Ground-state bootstrap of coupled anharmonic modes

On the whole of ℝ², with ħ = 1, H = ½(p_x² + p_y²) + V and
  V = x⁴ + y² + y⁴ − 0.5x²y² + 0.1xy².
Bound the ground energy E₀ on both sides.

Bounds, including derived ones, are rounded outwards (lower ones down, upper ones up). Widths, growth factors and percentages come from the printed numbers, and keep two significant digits.

The ground state is invariant under y → −y. The partial derivatives of V are
  V_x = 4x³ − xy² + 0.1y²
  V_y = −x²y + 4y³ + 0.2xy + 2y
Stationarity, ⟨[H, O]⟩ = 0, gives
  O = xp_x: ⟨p_x²⟩ = 4⟨x⁴⟩ − ⟨x²y²⟩ + 0.1⟨xy²⟩
  O = yp_y: ⟨p_y²⟩ = −⟨x²y²⟩ + 4⟨y⁴⟩ + 0.2⟨xy²⟩ + 2⟨y²⟩
  O = p_x: 4⟨x³⟩ − ⟨xy²⟩ + 0.1⟨y²⟩ = 0
So E₀ = ⟨ε⟩, with ε = 3x⁴ − 1.5x²y² + 3y⁴ + 0.25xy² + 2y².

Every state has ⟨O†O⟩ ≥ 0, and the ground state also has ⟨O†[H, O]⟩ ≥ 0, as O cannot lower its energy. For O = ∂_x + W, with a polynomial W, these are ⟨P⟩ ≥ 0 and ⟨N⟩ ≥ 0, where
  P = xV_x + W² − W_x, N = ½V_xx − 2WV_x + 0.5|∇W|², and likewise in the other variables.

From below:
  O = ∂_x + 1.2x + 0.1y²: P₁ = 4x⁴ − x²y² + 0.01y⁴ + 0.34xy² + 1.44x² − 1.2
  O = ∂_y + 1.7y: P₂ = −x²y² + 4y⁴ + 0.2xy² + 4.89y² − 1.7
  ε − 0.5P₁ − 0.5P₂ = x⁴ − 0.5x²y² + 0.995y⁴ − 0.02xy² − 0.72x² − 0.445y² + 1.45
This equals 1.2 + Σ vᵀGv, where the positive pivots of G's Gaussian elimination show that it is a sum of squares:
  v = (y², x², 1), G = [0.995, −0.26, −0.2275; −0.26, 1, −0.36; −0.2275, −0.36, 0.25], pivots ≈ 1.0, 0.93, 0.0092
  v = (xy, y), G = [0.02, −0.01; −0.01, 0.01], pivots ≈ 0.020, 0.0050
Hence E₀ ≥ 1.2.

From above:
  O = ∂_x + 2.7x: N₃ = −21.6x⁴ + 5.4x²y² − 0.54xy² + 6x² − 0.5y² + 3.645
  O = ∂_y + 2.5y: N₄ = 5x²y² − 20y⁴ − xy² − 0.5x² − 4y² + 0.1x + 4.125
  −ε − 0.19N₃ − 0.24N₄ − 0.01V_x = 1.104x⁴ − 0.726x²y² + 1.8y⁴ − 0.04x³ + 0.1026xy² − 1.02x² − 0.946y² − 0.024x − 1.68255
This equals −2.2 + vᵀGv:
  v = (y², x², x, 1), G = [1.8, −0.363, 0.0513, −0.473; −0.363, 1.104, −0.02, −0.52; 0.0513, −0.02, 0.02, −0.012; −0.473, −0.52, −0.012, 0.51745], pivots ≈ 1.8, 1.0, 0.018, 0.025
Hence E₀ ≤ 2.2.

Give weight 1 to x and y and weight 2 to each momentum. Both conditions, for all O up to a total weight, and stationarity, for products of two such O, form a semidefinite program in the moments. Its least and greatest ⟨H⟩ bound E₀, and its duals are checked exactly. The width between the bounds is relative to the zero-point energy, E₀ − min V ≈ 1.56.

constraints | free moments | lower | upper | width | seconds
⟨V⟩ with position moments only | 8 | −0.0001 | none | — | 0.01
weight 2, without ⟨O†[H, O]⟩ ≥ 0 | 7 | 1.21 | none | — | 0.02
weight 2 (8 operators) | 10 | 1.21 | 2.16 | 0.61 | 0.02
weight 3 (16 operators) | 20 | 1.5558 | 1.597 | 0.026 | 0.04
weight 4 (30 operators) | 30 | 1.559081 | 1.55974 | 4.2×10⁻⁴ | 0.1
weight 5 (50 operators) | 48 | 1.55910071 | 1.55910172 | 6.5×10⁻⁷ | 0.4
weight 6 (80 operators) | 65 | 1.55910077 | 1.55910079 | 1.3×10⁻⁸ | 2

Trial states give E₀ ≤ 1.55962 (Hartree product) and E₀ ≤ 1.55910078 (44 oscillator states a variable). The bootstrap's upper bound passes the first at weight 5.

With constraints left out at weight 4, each bound's distance from the opposite end of the best interval, [1.55910077, 1.55910078], grows by the factor in brackets:

restriction | lower | upper
momenta appear in no product | 1.5512 (×400) | 2.16 (×940)
no product of two momenta | 1.55896 (×7.1) | 1.55980 (×1.1)
⟨O†O⟩ only without momenta | 1.25 (×16000) | 1.651 (×140)
⟨O†O⟩ only to weight 3 | 1.5560 (×160) | 1.572 (×20)
no O of weight 4 acts on y | 1.55817 (×47) | 1.574 (×23)

The same constraints bound other means. The further columns are uncertified.

mean of | certified at weight 4 | a loose optimum at weight 2, without ⟨O†[H, O]⟩ ≥ 0 | Hartree product state
x | [−0.00914, −0.00842] | −0.0063 | −0.0085
x² | [0.2952, 0.2964] | 0.42 | 0.30
y² | [0.24013, 0.24038] | 0.30 | 0.24
x²y² | [0.07272, 0.07316] | 0.13 | 0.071
x⁴ | [0.23516, 0.23534] | 0.18 | 0.23
p_x² | [0.86736, 0.86806] | 0.59 | 0.87

The covariance of x² and y² is in [0.00147, 0.00228], so they are correlated. The variance of x is at least 0.295, so the dipole sum rule makes its polarizability at least 4 × 0.295² ≥ 0.348. A Gaussian with variances 0.28 and 0.23, centred at (−0.01, 0), gives E₀ ≤ 1.5816, above the best upper bound by 1.4% of the zero-point energy.